Testing seven moments of three qubits

X, Y, Z are Pauli matrices. Does any state have these means?
  (a) ⟨X₁Z₂⟩ = −0.1, ⟨X₁Z₃⟩ = 0.9, ⟨Z₁Z₂⟩ = 0.2, ⟨X₁X₂X₃⟩ = 0.1, ⟨X₁Y₂Y₃⟩ = −0.5, ⟨Y₁Y₂X₃⟩ = 0, ⟨Z₁X₂X₃⟩ = 0.2
  (b) ⟨X₁Z₂⟩ = −0.4, ⟨X₁Z₃⟩ = 0, ⟨Z₁Z₂⟩ = 0.8, ⟨X₁X₂X₃⟩ = −0.4, ⟨X₁Y₂Y₃⟩ = 0.8, ⟨Y₁Y₂X₃⟩ = 0.4, ⟨Z₁X₂X₃⟩ = −0.2
  (c) ⟨X₁Z₂⟩ = 0.3, ⟨X₁Z₃⟩ = −0.3, ⟨Z₁Z₂⟩ = −0.1, ⟨X₁X₂X₃⟩ = 0.4, ⟨X₁Y₂Y₃⟩ = −0.2, ⟨Y₁Y₂X₃⟩ = 0.4, ⟨Z₁X₂X₃⟩ = −0.8
  (d) ⟨X₁Z₂⟩ = −0.6, ⟨X₁Z₃⟩ = −0.1, ⟨Z₁Z₂⟩ = 0, ⟨X₁X₂X₃⟩ = 0.5, ⟨X₁Y₂Y₃⟩ = 0.7, ⟨Y₁Y₂X₃⟩ = −0.5, ⟨Z₁X₂X₃⟩ = 0.5

(a) For A = x₁·iY₁X₂ + x₂·iZ₁Y₂ + x₃·Z₁X₃ + x₄·Z₂X₃ + x₅·Y₁Y₃ with real x, every state has ⟨A†A⟩ = xᵀMx ≥ 0. Here Mᵢⱼ is the real part of ⟨Oᵢ†Oⱼ⟩, for the operators O in A:
  M₁₁ = 1; M₁₂ = −⟨X₁Z₂⟩; M₁₃ = ⟨X₁X₂X₃⟩; M₁₄ = −⟨Y₁Y₂X₃⟩; M₁₅ = 0
  M₂₂ = 1; M₂₃ = 0; M₂₄ = ⟨Z₁X₂X₃⟩; M₂₅ = −⟨X₁Y₂Y₃⟩
  M₃₃ = 1; M₃₄ = ⟨Z₁Z₂⟩; M₃₅ = ⟨X₁Z₃⟩
  M₄₄ = 1; M₄₅ = 0
  M₅₅ = 1
With the given numbers, M = [[1, 0.1, 0.1, 0, 0], [0.1, 1, 0, 0.2, 0.5], [0.1, 0, 1, 0.2, 0.9], [0, 0.2, 0.2, 1, 0], [0, 0.5, 0.9, 0, 1]]. No principal 2 × 2 minor is negative. Completing squares,
  10xᵀMx = (2/5)(x₂ + x₃ + 5x₄)² + (1/10)(10x₁ + x₂ + x₃)² + (1/10)(5x₂ + 9x₃ + 10x₅)² + (1/7)(7x₂ − 5x₃)² − (76/35)x₃².

The squared forms are independent, so a negative coefficient makes xᵀMx negative for some x, and no state has these means. For example, A = iZ₁Y₂ + 2Z₁X₃ − Z₂X₃ − 2Y₁Y₃ demands 10 − 2⟨Z₁X₂X₃⟩ + 4⟨X₁Y₂Y₃⟩ − 4⟨Z₁Z₂⟩ − 8⟨X₁Z₃⟩ ≥ 0, but 10 − 2·0.2 + 4·(−0.5) − 4·0.2 − 8·0.9 = −0.4.

(b) With the given numbers, M = [[1, 0.4, −0.4, −0.4, 0], [0.4, 1, 0, −0.2, −0.8], [−0.4, 0, 1, 0.8, 0], [−0.4, −0.2, 0.8, 1, 0], [0, −0.8, 0, 0, 1]]. Completing squares,
  5xᵀMx = (1/5)(−4x₂ + 5x₅)² + (1/5)(−2x₁ + 5x₃ + 4x₄)² + (1/45)(10x₁ + 9x₂ − 5x₄)² + (8/315)(4x₁ + 7x₄)² + (11/7)x₁².

No square has a negative coefficient, which proves nothing by itself. But the means are those of 3|↑↑↑⟩ + 2|↑↑↓⟩ − |↑↓↓⟩ − |↓↑↓⟩ + |↓↓↑⟩ − 2|↓↓↓⟩ (with Z = 1 on ↑), of squared norm 20.

(c) With the given numbers, M = [[1, −0.3, 0.4, −0.4, 0], [−0.3, 1, 0, −0.8, 0.2], [0.4, 0, 1, −0.1, −0.3], [−0.4, −0.8, −0.1, 1, 0], [0, 0.2, −0.3, 0, 1]]. Completing squares,
  10xᵀMx = (1/10)(2x₂ − 3x₃ + 10x₅)² + (1/10)(10x₁ − 3x₂ + 4x₃ − 4x₄)² + (3/250)(6x₂ + 25x₃ + 2x₄)² + (4/32625)(−292x₂ + 261x₄)² − (1141/522)x₂².

No state has these means: A = 2iY₁X₂ + 2iZ₁Y₂ − Z₁X₃ + 2Z₂X₃ − Y₁Y₃ demands 14 − 8⟨X₁Z₂⟩ − 4⟨X₁X₂X₃⟩ − 8⟨Y₁Y₂X₃⟩ + 8⟨Z₁X₂X₃⟩ + 4⟨X₁Y₂Y₃⟩ − 4⟨Z₁Z₂⟩ + 2⟨X₁Z₃⟩ ≥ 0, but 14 − 8·0.3 − 4·0.4 − 8·0.4 + 8·(−0.8) + 4·(−0.2) − 4·(−0.1) + 2·(−0.3) = −0.6.

(d) With the given numbers, M = [[1, 0.6, 0.5, 0.5, 0], [0.6, 1, 0, 0.5, −0.7], [0.5, 0, 1, 0, −0.1], [0.5, 0.5, 0, 1, 0], [0, −0.7, −0.1, 0, 1]]. Completing squares,
  10xᵀMx = (5/2)(x₁ + x₂ + 2x₄)² + (1/10)(5x₁ + 10x₃ − x₅)² + (1/20)(10x₁ + 7x₂ + x₅)² + (1/2020)(101x₂ − 147x₅)² − (428/505)x₅².

No state has these means: A = 3iY₁X₂ − 4iZ₁Y₂ − 2Z₁X₃ − 3Y₁Y₃ demands 38 + 24⟨X₁Z₂⟩ − 12⟨X₁X₂X₃⟩ − 24⟨X₁Y₂Y₃⟩ + 12⟨X₁Z₃⟩ ≥ 0, but 38 + 24·(−0.6) − 12·0.5 − 24·0.7 + 12·(−0.1) = −0.4.